Casimir inequalities for a spin-(3/2, ½, ½, ½) Heisenberg strip with four sites, one triangle and two squares per cell

Each cell n ∈ ℤ has spins aₙ, bₙ, cₙ and dₙ of lengths 3/2, ½, ½ and ½ (ħ = 1), and

H = Σₙ [2 (aₙ·bₙ + cₙ·aₙ₊₁) + aₙ·cₙ + bₙ·aₙ₊₁ + bₙ·dₙ + dₙ·cₙ₊₁ + cₙ·bₙ₊₁].

Bound the ground-state energy per cell, e, in exact rationals by adding angular momenta.

Bounds and percentage ranges are rounded outwards (lower ends down, upper ends up), but a fraction's decimal after ≈ is rounded to the nearest. The gap and percentages come from the printed bounds.

Averaged over n, let x = ⟨aₙ·bₙ + cₙ·aₙ₊₁⟩/2, y = ⟨aₙ·cₙ + bₙ·aₙ₊₁⟩/2, z = ⟨bₙ·dₙ + dₙ·cₙ₊₁⟩/2 and u = ⟨cₙ·bₙ₊₁⟩, so that e = 4x + 2y + 2z + u. A block here is two groups of spins, with one coupling inside each and one between them. The pairs in a group of total length A add up to [A(A + 1) − Σs(s + 1)]/2, and groups of lengths A ≥ B have a scalar product in [−B(A + 1), AB]. A block's lowest level, averaged over its images under the lattice's symmetries, is a linear inequality on the means, and a linear program combines these.

Single bonds give x ≥ −5/4, y ≥ −5/4, z ≥ −3/4 and u ≥ −3/4, so e ≥ −5 − 5/2 − 3/2 − 3/4 = −39/4 = −9.75.

Blocks of three spins:
- b₁·(a₁ + a₂) ≥ −½×(3 + 1), so x + y ≥ −2 (the last optimum had −5/2).
- b₁·(a₁ + d₁) ≥ −½×(2 + 1), so x + z ≥ −3/2 (was −2).
- With c₁ + b₂ of length 0 or 1, 2 a₂·(c₁ + b₂) + 5 c₁·b₂ is at least 0 − 15/4 = −15/4 or −5 + 5/4 = −15/4, so 4x + 5u ≥ −15/4 (was −35/4).
- b₁·(d₁ + a₂) ≥ −½×(2 + 1), so y + z ≥ −3/2 (was −2).
Then e = (8/5)(x + y) + (8/5)(x + z) + (1/5)(4x + 5u) + (2/5)(y + z) ≥ −16/5 − 12/5 − 3/4 − 3/5 = −139/20 = −6.95. An optimal point is x = −1, y = −1, z = −1/2, u = 1/20.

Blocks of four spins:
- b₁·(a₁ + d₁ + a₂) ≥ −½×(7/2 + 1), so x + y + z ≥ −9/4 (was −5/2).
Then e = (6/5)(x + y) + (4/5)(x + y + z) + (6/5)(x + z) + (1/5)(4x + 5u) ≥ −12/5 − 9/5 − 9/5 − 3/4 = −27/4 = −6.75. An optimal point is x = −5/4, y = −3/4, z = −1/4, u = 1/4. Such blocks of five or six gain nothing in x, y, z and u alone.

All two-group blocks of up to six among seven consecutive spins (ordered a₁, b₁, c₁, d₁, a₂, …), with 16 unknowns, stay at −27/4.

From above, take products of blocks in which two groups at full length are coupled to their least total spin. The projection theorem gives the moments, and a bond between blocks has their product. Periods of 1 and 2 cells were searched.
- Single spins, repeated every cell: point a₁, d₁ up and b₁, c₁ down. Then x = −3/4, y = −3/4, z = −1/4 and u = 1/4, so e ≤ −19/4 = −4.75.
- Pairs, repeated every cell: couple a₁ with b₁ to total spin 1, pointing up, so that ⟨a₁·b₁⟩ = −5/4, ⟨aᶻ₁⟩ = 5/4 and ⟨bᶻ₁⟩ = −1/4; point d₁ up and c₁ down. Then x = (−5/4 − 5/8)/2 = −15/16, y = (−5/8 − 5/16)/2 = −15/32, z = (−1/8 − 1/4)/2 = −3/16 and u = 1/8, so e ≤ −79/16 = −4.9375.
- Up to four spins, repeated every cell: couple a₂ + d₂ (spin 2) with c₁ + b₂ (spin 1) to total spin 1, pointing up, so that, for example, ⟨c₁·a₂⟩ = −9/8, ⟨c₁·d₂⟩ = −3/8, ⟨aᶻ₂⟩ = 9/8, ⟨dᶻ₂⟩ = 3/8 and ⟨cᶻ₁⟩ = −1/4. Then x = −9/8, y = −9/32, z = (−3/8 − 3/32)/2 = −15/64 and u = 1/4, so e ≤ −169/32 ≈ −5.2813.

Numerically, locally translation-invariant density matrices on 9 spins certify e ≥ −6.254 (2 s for the best cluster tried), and a matrix-product state of bond dimension 32 certifies e ≤ −6.181 (1 s). The gap between the rational bounds −27/4 and −169/32 is 1.47, about 24% of |e| ≈ 6.181. By the numerical bounds, the rational lower bound's own error is 33 to 39% of that gap.

The matrix-product state has x = −1.076, y = −0.776, z = −0.274 and u = 0.222 (uncertified). Its excess over −27/4 is the sum of each inequality's slack times its multiplier:

inequality | slack | multiplier | product
x + y ≥ −2 | 0.148 | 6/5 | 0.178
x + y + z ≥ −9/4 | 0.124 | 4/5 | 0.099
x + z ≥ −3/2 | 0.150 | 6/5 | 0.180
4x + 5u ≥ −15/4 | 0.556 | 1/5 | 0.111

These products, from the rounded means, add up to 0.568.

With coupling J on the y, z and u bonds, e = 4x + 2Jy + 2Jz + Ju. Other blocks then matter too:
- b₂·(c₁ + d₂ + a₃) ≥ −½×(5/2 + 1), so y + z + u ≥ −7/4.

J | optimal x, y, z, u | e ≥
0 to 10/7 | −5/4, −3/4, −1/4, 1/4 | −5 − (7/4)J
10/7 to 5 | −3/4, −1, −1/2, −3/20 | −3 − (63/20)J
5 to 8 | −5/8, −1, −1/2, −1/4 | −5/2 − (13/4)J